10 repelling beads joined by 13 springs

Classical beads a to j move in three dimensions. Each of the springs ab, bc, bh, bi, cd, cj, de, ef, ej, fg, fh, fi, hi has the energy r²/2, and each of the 45 pairs of beads adds −ln r, r being their distance. Springs can cross. Enclose the lowest energy E₀.

Bounds are rounded outwards (lower ones down, upper ones up), the best c down, and energies in other dimensions up. Unless stated otherwise, gaps come from the printed bounds.

For any w > 0, −ln r ≥ m(w) − wr²/2 with m = (1 + ln w)/2, and equality at w = 1/r². Giving each pair a weight w leaves Σ m(w) plus a quadratic form in the positions, with the matrix Ω = L − L(w), where L is the springs' graph Laplacian and L(w) that of the weights. So Ω ⪰ 0 proves E₀ ≥ Σ m(w).

Equal weights. The degrees are 1, 4, 3, 2, 3, 4, 1, 3, 3, 2, and det(λ − L) = λ(λ − 2)(λ − 4)(λ³ − 8λ² + 17λ − 8)(λ⁴ − 12λ³ + 45λ² − 56λ + 20). Its lowest nonzero root, 0.6099, must cover the eigenvalue 10w of L(w), so w = 0.06099 and E₀ ≥ −40.44.

Paths. There are 13, 17, 12, 3 pairs at graph distances D = 1, 2, 3, 4. Try w = c/D². By Cauchy–Schwarz a pair's r² is at most D times the sum of r² along a shortest path, so it loads each spring there by c/D, shared equally among such paths. The loads, divided by c, are
bc ef: 1 + 5/2 + 5/3 + 1/4 = 5.4167
ab fg: 1 + 3/2 + 3/3 + 2/4 = 4
bh bi fh fi: 1 + (5/2)/2 + (5/2)/3 + 1/4 = 3.3333
cd cj de ej: 1 + 2/2 + (5/2)/3 + (1/2)/4 = 2.9583
hi: 1
Loads up to 1 keep Ω ⪰ 0, so c ≈ 0.1846. The unrounded c gives m ≈ −0.3447, −1.0379, −1.4434, −1.7310 and E₀ ≥ −44.64. Testing Ω directly allows c = 0.2899, for −34.49.

Free weights. E is convex in the Gram matrix of the beads, so its minimum in 9 dimensions is easy to find, and its unrounded distances give the best w, here rounded down.
pairs | D | r | w | m | r in 3D
ab fg | 1 | 2.052 | 0.237 | −0.2198 | 2.05
bc ef | 1 | 2.648 | 0.142 | −0.4760 | 2.65
bh bi fh fi | 1 | 1.708 | 0.342 | −0.0365 | 1.71
cd cj de ej | 1 | 1.596 | 0.392 | 0.0318 | 1.60
hi | 1 | 0.834 | 1.43 | 0.6788 | 0.83
ac eg | 2 | 4.168 | 0.0575 | −0.9280 | 4.17
ah ai gh gi | 2 | 3.380 | 0.0875 | −0.7181 | 3.38
bd bj df fj | 2 | 3.950 | 0.0641 | −0.8737 | 3.95
bf | 2 | 2.968 | 0.113 | −0.5902 | 2.97
ce | 2 | 2.050 | 0.238 | −0.2177 | 2.05
ch ci eh ei | 2 | 3.521 | 0.0806 | −0.7591 | 3.52
dj | 2 | 1.474 | 0.46 | 0.1117 | 1.47
ad aj dg gj | 3 | 5.608 | 0.0318 | −1.2241 | 5.61
af bg | 3 | 4.910 | 0.0414 | −1.0922 | 4.91
be cf | 3 | 3.619 | 0.0763 | −0.7865 | 3.62
dh di hj ij | 3 | 4.402 | 0.0516 | −0.9821 | 4.33–4.47
ae cg | 4 | 5.578 | 0.0321 | −1.2194 | 5.58
ag | 4 | 6.704 | 0.0222 | −1.4038 | 6.70
Ω has the diagonal 0.371, 2.578, 1.509, 0.461, 1.509, 2.578, 0.371, 0.447, 0.447, 0.461, and exact elimination finds only the positive pivots 0.371, 1.01, 0.958, 0.162, 0.132, 0.09, 0.003, 0.008, 0.0007. So E₀ ≥ −29.113. Weights of 14 digits (<0.01 s) give −29.0843, and with the best of 150 descents in 3D,
−29.0843 ≤ E₀ ≤ −29.0832.

Relative to the spring energy, which the virial theorem fixes at 22.5, the gap is 50% with equal weights, 69% with paths, 24% with the best c and 0.0049% with free weights. The relaxed optimum spans 4 dimensions (numerically), with Σx² = 33.3, 29.0, 1.09, 0.348 along its principal axes. The trial has Σx² = 33.3, 29.0, 1.43. Of the gap, from unrounded values, under 0.1% is the quadratic form Ω, and the tangents lose over 99.9%, led by the row of dh (99.8%). The best energies found in 1D (−18.5767) and in 2D (−28.6426) obey the same bound.